Whole electrons as constraints: ClBS as the B–S bond stretches, (6e, 6o)

The model geometry is linear, with these bond lengths in Å: B–S 1.61; B–Cl 1.69. From there B–S is set to r = 1.61, 3.2, 4 and 5.2 Å, the pieces moving rigidly. At each point H is the Coulomb Hamiltonian of 6 electrons in the 6 active orbitals of a ¹A₁ CASSCF/def2-SVP solution, with 16 inner orbitals (10 a₁, 3 b₁, 3 b₂) kept full. This finite model is defined by its integrals in double precision, and its lower bounds say nothing about the continuum.

The active orbitals are rotated to diagonalize their Löwdin population on one side of the bond, A (S), assigned to A if that exceeds ½, and made natural within each side. At 5.2 Å, A has orbitals 1, 2 and 3 of these (C2v labels):
1 (b₂): S 3pπ
2 (b₁): S 3pπ
3 (a₁): S 3pσ
4 (a₁): σ on B; B 2s 75%, B 2p 24%
5 (b₁): B 2pπ
6 (b₂): B 2pπ

E(r) is H's lowest singlet eigenvalue, in millihartree (mEh) from −881.558 hartree, and the stretching energy is E(5.2 Å) − E(1.61 Å). Do the density-matrix lower bounds share out fractions of an electron, and what does it buy to forbid that?

Energy bounds are rounded outwards (lower ones down, upper ones up). The gaps and percentages that follow come from the printed numbers.

⟨H⟩ is linear in the one- and two-electron density matrices (the moments), so its minimum under conditions that every state obeys is a lower bound, here certified in interval arithmetic. The minimizing moments are called the optimum. With annihilators a, occupations n = a†a and their total N, ⟨B†B⟩ ≥ 0 for any linear combination B of monomials aa (D), a†a† (Q) or a†a (G). For aaa (T1) or a†aa (T2), the three-electron terms cancel in ⟨B†B + BB†⟩ ≥ 0. The moments are spin-invariant, and obey the sum rules ⟨X(N − 6)⟩ = ⟨XS_z⟩ = 0 for X = 1 or a†a.

A count K, meaning a sum of occupations with integer coefficients, has integer eigenvalues, so ⟨(K − j)(K − j − 1)⟩ ≥ 0 for every whole j. This cut is linear in the moments. It says that if ⟨K⟩ has the fractional part f, then K's variance is at least f(1 − f), where G only asks for 0.

Full CI gives a numerically exact trial state Ψ, and a stretching energy of 252.324 mEh. Each lower bound below is followed by its gap to the trial energy, as a share of that. N_A counts the active electrons on A, and is listed by its mean and variance (rounded and uncertified). A ! marks a variance that no state could have.
r | E ≤ | N_A in Ψ | E ≥ by DQG | its N_A | E ≥ by DQG+T1+T2 | its N_A
1.61 Å | 0.146 | 3.936, 0.777 | −5.32 (2.2%) | 3.929, 0.752 | −0.148 (0.12%) | 3.935, 0.772
3.2 Å | 247.410 | 4.034, 0.049 | 243.32 (1.6%) | 4.054, 0.056 | 247.177 (0.092%) | 4.036, 0.050
4 Å | 251.341 | 4.002, 0.003 | 250.423 (0.36%) | 4.010, 0.004 ! | 251.327 (0.0055%) | 4.002, 0.003
5.2 Å | 252.470 | 4.000, 0.000 | 251.948 (0.21%) | 4.008, 0.000 ! | 252.467 (0.0012%) | 4.000, 0.000
So at 5.2 Å, DQG shares the charge between the sides as no state or mixture of states could.

At 5.2 Å, Ψ has the leading weights |220200⟩ 0.634, |202200⟩ 0.152, |022200⟩ 0.152, |220020⟩ 0.021 (digits are occupations), and the mean occupations 1.68, 1.68, 0.65, 1.88, 0.06, 0.06. The DQG optimum has 1.68, 1.68, 0.66, 1.86, 0.06, 0.06. Another singlet lies within 1 mEh of Ψ, so a difference in occupations need not be an error. A search over coefficients 0 and ±1 now adds, at first one at a time, cuts that are violated by over 0.001 (n with no arrow counts both spins). Each line describes the optimum under the cuts above it, only the first few are shown, and a sum marked ≈ was taken before rounding. From DQG, each line's cut is the best of up to six tried, except an opening one for N_A.

From DQG, where E ≥ 251.948:
K = N_A = n₁ + n₂ + n₃ has the mean 4.0078 and the variance 0.0001, below 0.0078×0.9922 = 0.0077 (in Ψ, 4.0001 and 0.0001). Imposing ⟨(K − 4)(K − 5)⟩ ≥ 0 gives E ≥ 252.288, with 65% of the gap closed.
K = n₁ + n₂ + n₃ − n₄ − n₅↓ − n₆↑ has the mean 2.0634 and the variance 0.0527, below 0.0634×0.9366 = 0.0594 (in Ψ, 2.0623 and 0.0586). Imposing ⟨(K − 2)(K − 3)⟩ ≥ 0 gives E ≥ 252.310, with 69% of the gap closed so far.

At 3.2 Å, the orbitals are 1 [S 3pπ, b₁], 2 [S 3pπ, b₂], 3 [S 3pσ, a₁], 4 [σ on B, a₁], 5 [B 2pπ, b₁] and 6 [B 2pπ, b₂], with the first 3 on A. Ψ has the leading weights |220200⟩ 0.697, |202200⟩ 0.093, |022200⟩ 0.093, |221100⟩ 0.042, and the mean occupations 1.79, 1.79, 0.45, 1.83, 0.07, 0.07. The DQG optimum has 1.79, 1.79, 0.48, 1.79, 0.08, 0.08.

From DQG, where E ≥ 243.32:
K = n₃↓ + n₄↓ + n₅↑ + n₆↑ has the mean 1.2144 and the variance 0.1593, below 0.2144×0.7856 = 0.1684 (in Ψ, 1.2093 and 0.1673). Imposing ⟨(K − 1)(K − 2)⟩ ≥ 0 gives E ≥ 243.40, with 2.0% of the gap closed.
K = n₄ + n₅↑ + n₆↓ has the mean 1.8711 and the variance 0.1093, below 0.8711×0.1289 = 0.1123 (in Ψ, 1.8998 and 0.0983). Imposing ⟨(K − 1)(K − 2)⟩ ≥ 0 gives E ≥ 243.43, with 2.7% of the gap closed so far.

The lower bounds after up to 13 such cuts each (at most 12 a round), with the share of each gap that the cut for N_A alone closes, and that all of them close (– if the search found none violated by over 0.001 at the start, or there was no gap):
r | DQG and cuts | N_A alone | all cuts | DQG+T1+T2 and cuts | N_A alone | all cuts
1.61 Å | −5.32 (2.2%) | – | – | −0.148 (0.12%) | – | –
3.2 Å | 243.43 (1.6%) | – | 2.7% | 247.177 (0.092%) | – | –
4 Å | 250.655 (0.27%) | 13% (E ≥ 250.540) | 25% | 251.327 (0.0055%) | – | –
5.2 Å | 252.310 (0.063%) | 65% (E ≥ 252.288) | 69% | 252.467 (0.0012%) | – | –

At 5.2 Å, DQG with cuts (0.6 s, the whole search included) is still looser than DQG+T1+T2 without (0.4 s). In this orbital space the stretching energy is at least 251.948 − 0.146 = 251.802 mEh by DQG, and at least 252.467 − 0.146 = 252.321 by DQG+T1+T2.